Lattice gas on the bcc lattice, with a hard core, V₄ and V₆

The infinite bcc lattice consists of the integer points (x, y, z) with all three coordinates even or all odd, with metric R² = x² + y² + z². Each site has an occupation n = 0 or 1, and H = Σ V nᵢnⱼ, counting each pair once, with couplings labelled by symmetry class. No two particles may form a pair of class 1, 2 or 3.

class | R² | example | pairs per site
1 | 3 | (0,0,0) to (1,1,1) | 4
2 | 4 | (0,0,0) to (2,0,0) | 3
3 | 8 | (0,0,0) to (2,2,0) | 6
4 | 11 | (0,0,0) to (3,1,1) | 12
6 | 16 | (0,0,0) to (4,0,0) | 3

Bound the least energy per site E₀ at each density θ from 0 to close packing, for (V₄, V₆) = (5, 1).

With spatial averages θ = ⟨n⟩ and P = ⟨nᵢnⱼ⟩, the energy per site is E = 12V₄P₄ + 3V₆P₆. An inequality that holds in every state of a small cluster can be averaged over all the cluster's symmetry images. That makes it a linear constraint on these moments in any configuration, periodic or not. Below, a, b, c, … are the values on a cluster's sites, in order, and brackets give the classes of their pairs. Coexisting domains of two structures attain the chord between their points (θ, E). Kanamori's method proves a chord to be E₀ by writing E minus the chord as a sum of nonnegative terms.

For (5, 1), E = 60P₄ + 3P₆. A search of periodic cells suggests these structures, with moments (θ, P₄, P₆):
I: the empty lattice; (0, 0, 0); E = 0
II: particles only where 4x + y + 2z ≡ 0 mod 14 (14-site cell, space group R-3); (1/14, 0, 0); E = 0
III: particles only at (0,0,0), with periods (2,2,2), (2,−2,2), (−2,2,2) (8-site cell, space group Im-3m); (1/8, 0, 1/8); E = 3/8

Chord I–II is exact, as E = 60P₄ + 3P₆ ≥ 0.
On the 26-site cluster a (0,0,−2), b (2,0,−2), c (0,2,−2), d (2,2,−2), e (−1,−1,−1), f (1,−1,−1), g (−1,1,−1), k (1,1,−1), l (3,1,−1), m (1,3,−1), o (0,−2,0), p (−2,0,0), r (0,0,0), s (2,0,0), t (0,2,0), u (2,2,0), v (−1,−1,1), w (1,−1,1), β (−1,1,1), γ (1,1,1), ζ (3,1,1), η (1,3,1), κ (0,0,2), ξ (2,0,2), π (0,2,2), ρ (2,2,2), add these lines, whose means follow the arrows:
  −(l + m + o + p + ζ + η) − 2(f + g + w + β) − 3(a + e + k + r + s + t + v + γ + κ) → −41θ
  3(av + aγ + es + et + eκ + fp + go + ko + kp + kκ + oβ + oγ + pw + pγ + sv + tv) + 2(aw + aβ + ft + fκ + gs + gκ + sβ + tw) + al + am + bm + bζ + cl + cη + df + dg + dζ + dη + lr + lt + lξ + lρ + mr + ms + mπ + mρ + rζ + rη + sη + tζ + wρ + βρ + ζκ + ζπ + ηκ + ηξ → 92P₄
  3(aκ + ot + ps) + 2(bξ + cπ + dρ) + fm + gl + wη + βζ → 19P₆
  3(eγ + kv) + fβ + gw − 2(bo + cp + oξ + pπ) → 0, in a further class 5, with R² = 12
  aζ + aη + bη + cζ + lκ + lπ + mκ + mξ − (bβ + cw + dw + dβ + fπ + fρ + gξ + gρ) → 0, in a further class 7, with R² = 19
  2(bρ + cρ + dξ + dπ) + el + em + vζ + vη − 2(bp + co + ou + oπ + pu + pξ) → 0, in a further class 8, with R² = 20
  2(bπ + cξ) + eζ + eη + lv + mv − 2(do + dp + oρ + pρ) → 0, in a further class 9, with R² = 24
Over 831 allowed states the least sum is −3, so L₁ = 3 − 41θ + 92P₄ + 19P₆ ≥ 0.
On a cluster of 26 sites, optimized weights (not listed), checked on all 831 allowed states, give L₂ = 7 − 95θ + 234P₄ + 39P₆ ≥ 0.
Chord II–III is not proved: E − (7θ − 53/103) = (6/103)L₁ + (5/103)L₂ + (4458/103)P₄ ≥ 0 falls 3/206 short, at moments (8/103, 0, 1/103) for which no structure was found.
On the 7-site cluster a (1,1,−1), b (0,0,0), c (2,0,0), d (0,2,0), e (2,2,0), f (1,1,1), g (1,1,3) [ab, ac, ad, ae, af, bc, bd, be, bf, cd, ce, cf, de, df, ef, fg excluded; bg, cg, dg, eg in class 4; ag in 6], the integer N = a+b+c+d+e+f−g has ⟨N⟩ = 5θ and ⟨N²⟩ = 7θ − 8P₄ − 2P₆, so N(N−1) ≥ 0 gives L₃ = θ − 4P₄ − P₆ ≥ 0.
On a (0,−2,0), b (−2,0,0), c (0,0,0), d (2,0,0), e (0,2,0), f (−1,−1,1), g (1,−1,1), k (−1,1,1), l (1,1,1), m (0,0,2) [ab, ac, ad, af, ag, am, bc, be, bf, bk, bm, cd, ce, cf, cg, ck, cl, cm, de, dg, dl, dm, ek, el, em, fg, fk, fl, fm, gk, gl, gm, kl, km, lm excluded; ak, al, bg, bl, df, dk, ef, eg in 4; ae, bd in 6], N = a+b+c+d+e+f+g+k+l+m has ⟨N⟩ = 10θ and ⟨N²⟩ = 10θ + 16P₄ + 4P₆, so (N−1)(N−2) ≥ 0 gives L₄ = 1 − 10θ + 8P₄ + 2P₆ ≥ 0.
Also 1/8 − θ = (1/4)L₃ + (1/8)L₄, so III is close-packed.

A linear program at fixed θ also bounds E₀, starting from the range that the one-site moment leaves each term alone (Fréchet's inequalities). The table gives its bound at the θ of II and III as larger clusters are admitted, and the worst gap there, relative to |E| = 3/8 of III.

θ | 1/14 | 1/8 | gap
each term alone (Fréchet) | 0 | 0 | 100%
plus L on ≤ 7 sites | 0 | 0 | 100%
plus L on ≤ 10 sites | 0 | 3/8 | 0
plus L on ≤ 26 sites | 0 | 3/8 | 0

The searches whose results were kept took 0.4 s, with candidate clusters and inequalities already listed.